Where are the electrons of Br¹⁶⁺?

Br¹⁶⁺ (potassium-like bromine) has 19 electrons and a fixed nucleus, with H = Σᵢ(−½∇ᵢ² − 35/rᵢ) + W (continuum, nonrelativistic, atomic units), where W sums 1/rᵢⱼ over 171 pairs. Let n count the electrons within R of the nucleus. Bound ⟨n⟩ in an exact ground state, of energy E, for R = 0.061, 0.27 and 0.72 bohr.

Bounds are rounded outwards (lower ones down, upper ones up). The gap and percentages come from the printed numbers.

The Hartree–Fock determinant [Ar] 3d ²D gives E ≤ −2443.0. So for any number t, a lower bound L on H + tn gives, in the ground state, t⟨n⟩ ≥ L − E ≥ L + 2443.0. Smearing the 19 electrons to Gaussians of width s lowers their repulsion, and their difference from a screening charge (charges q shaped like exp(−r²/a²)) has a positive Coulomb energy. Dropping that square gives Onsager's inequality W ≥ Σᵢu(rᵢ) − D, with u(r) = maxₛ[Σq erf(r/√(a² + s²))/r − 1/(√(2π)s)] and D = ΣΣqq′/√(π(a² + a′²)). That leaves independent electrons, whose lowest levels we add up. At t = 0, (q, a) = (2, 0.045), (6.9, 0.14), (10, 0.43) gives D ≤ 594.17 (the unrounded sum of self-energies near 35.5, 136, 92.8 and cross terms near 106, 52.2, 172). At a few radii, with one term for each Gaussian and the smeared electron's self-energy last, adding the terms as rounded:

r | best s | u(r) | screened charge 35 − ru
0.02 | 0.030 | 40 + 54 + 26 − 13 = 107 | 32.9
0.05 | 0.037 | 31.0 + 51.7 + 26.0 − 10.8 = 97.9 | 30.1
0.1 | 0.054 | 19.1 + 45.1 + 25.6 − 7.4 = 82.4 | 26.8
0.2 | 0.090 | 10.0 + 31.4 + 24.0 − 4.4 = 61.0 | 22.8
0.5 | 0.21 | 4.00 + 13.73 + 17.21 − 1.90 = 33.04 | 18.5
1 | 0.45 | 2.00 + 6.88 + 9.77 − 0.89 = 17.76 | 17.2

Lower bounds on the filled levels of −½∇² − 35/r + u are 1s² −512.66, 2s² −86.36, 2p⁶ −80.85, 3s² −27.50, 3p⁶ −25.50, 3d −22.08, so E ≥ −1913.22 − 594.17 ≥ −2507.4. That gap, 64.4 or 2.6% of the upper bound's size, gets divided by t, so t can't be small, while a large t distorts the atom.

The term tn is a barrier of radius R for t > 0, which bounds the count from below, and a well for t < 0, which bounds it from above. The screening is refitted each time. The table has the best t tried from a round series, and, if that gives information, a smaller and a larger one.

R | t | L | count
0.061 | 150 | −2221.5 | ≥ 1.4
0.061 | 300 | −1971.6 | ≥ 1.5
0.061 | 700 | −1564.3 | ≥ 1.2
0.061 | −100 | −2719.3 | ≤ 2.8
0.061 | −200 | −2951.5 | ≤ 2.6
0.061 | −500 | −3836.0 | ≤ 2.8
0.27 | 20 | −2310.3 | ≥ 6.6
0.27 | 50 | −2033.4 | ≥ 8.1
0.27 | 100 | −1722.4 | ≥ 7.2
0.27 | −15 | −2661.6 | ≤ 14.6
0.27 | −30 | −2828.4 | ≤ 12.9
0.27 | −70 | −3402.3 | ≤ 13.8
0.72 | 10 | −2331.3 | ≥ 11.1
0.72 | 20 | −2180.0 | ≥ 13.1
0.72 | 50 | −1852.7 | ≥ 11.8
0.72 | −500 | −11980.9 | ≤ 19.1 (no information)

For the barrier of height 300 and radius 0.061, (q, a) = (1.6, 0.053), (7, 0.15), (10.3, 0.46) gives D ≤ 529.35 and, per electron, the lower bounds 1s² −311.59, 2p⁶ −75.55, 2s² −72.82, 3s² −25.02, 3p⁶ −24.47, 3d −23.19, so H + tn ≥ −1442.17 − 529.35 ≥ −1971.6. Hence ⟨n⟩ ≥ (−1971.6 + 2443.0)/300 ≥ 1.5.

For the well of depth 200 and radius 0.061, (q, a) = (2.1, 0.043), (6.5, 0.12), (10.3, 0.41) gives D ≤ 641.48 and, per electron, the lower bounds 1s² −668.72, 2s² −91.67, 2p⁶ −90.95, 3s² −28.44, 3p⁶ −27.51, 3d −21.60, so H + tn ≥ −2310.02 − 641.48 ≥ −2951.5. Hence ⟨n⟩ ≤ (−2951.5 + 2443.0)/(−200) ≤ 2.6.

Taking the best rows, and that the count lies between 0 and 19:

R | subshells with ⟨r⟩ < R | determinant's count | certified count | enclosed charge 35 − ⟨n⟩
0.061 | 1s | 2.0 | 1.5 to 2.6 | 32.4 to 33.5
0.27 | 1s 2s 2p | 10.0 | 8.1 to 12.9 | 22.1 to 26.9
0.72 | 1s 2s 2p 3s 3p 3d | 18.0 | 13.1 to 19.0 | 16.0 to 21.9

The intervals span 55%, 48% and 33% of the determinant's counts. On average at most 5.9 electrons lie beyond 0.72 bohr.